Thermal magnetization of the spin-½ transverse-field Ising ferromagnet on the sawtooth chain at T = 5

The infinite sawtooth chain has sites A and B in each cell (x). The bonds are A–A(1), A–B, A–B(−1) and their translates, where a bare letter means cell 0. Each site has Pauli matrices X, Y, Z, and H is the sum of −XᵢXⱼ over bonds and −Zᵢ over sites. Bound ⟨Z₁⟩, where spin 1 is on A, in any equilibrium state at temperature T = 5 that has all of H's symmetries.

Bounds are rounded outwards (lower ones down, upper ones up), unless marked "about". Gaps come from the printed numbers.

In equilibrium no local operator a can lower the free energy, which gives the energy–entropy balance ⟨a†[H,a]⟩/T ≥ ⟨a†a⟩ ln(⟨a†a⟩/⟨aa†⟩). The right side is convex, and so at least its tangent (1 + t)⟨a†a⟩ − c⟨aa†⟩ whenever c ≥ eᵗ.

Number the nearby sites 2 = A(1), 3 = A(−1), 4 = B, 5 = B(−1), 6 = A(2), 7 = B(1). Then [H, X₁] = −2iY₁ and [H, Z₁] = 2iY₁X₂ + 2iY₁X₃ + 2iY₁X₄ + 2iY₁X₅, and so on. Symmetry, with complex conjugation, reduces the averages needed below to m₁ = ⟨Z₁⟩, m₂ = ⟨X₁X₂⟩ and m₃ = ⟨X₁X₄⟩. Each inequality is scaled to whole numbers.

For a lower bound:
a = X₁X₂ has ⟨a†a⟩ = 1, ⟨aa†⟩ = 1 and ⟨a†[H,a]⟩ = 4m₁, and with t = 0, c = 1 gives m₁ ≥ 0.
So m₁ ≥ 0.

For an upper bound:
a = X₂ − iY₂ has ⟨a†a⟩ = 2 + 2m₁, ⟨aa†⟩ = 2 − 2m₁ and ⟨a†[H,a]⟩ = 4 + 4m₁ + 4m₂ + 4m₃, and with t = 1, c = 11/4 gives 23 − 87m₁ + 8m₂ + 8m₃ ≥ 0.
As no m exceeds 1 in size, m₁ ≤ 13/29, about 0.448.

Imposing this for every a on k connected sites, at 12 equally spaced t up to ±1.1, with stationarity and positive density matrices on k + 1 sites, is a semidefinite program. Gaps are relative to a 14-site cluster's uncertified 0.19.
k | shapes of k sites | unknown averages | m₁ ≥ | m₁ ≤ | gap | time
1 | 2 | 8 | 0.083 | 0.357 | 144% | 0.3 s
2 | 2 | 39 | 0.131 | 0.251 | 63% | 0.3 s
3 | 4 | 183 | 0.150 | 0.231 | 43% | 4 s

At k = 3, the range is [−0.902, 0.894] without the balance inequalities, [0.150, 0.355] with only the negative t, [0.127, 0.231] with only the positive t, and [0.146, 0.233] with four t up to ±0.9. Leaving out stationarity gives [0.142, 0.238]. At other temperatures, with the t spaced to suit, it is [0.047, 0.053] at T = 20, [0.087, 0.110] at T = 10, [0.214, 0.429] at T = 5/2 and [0.223, 0.610] at T = 5/4.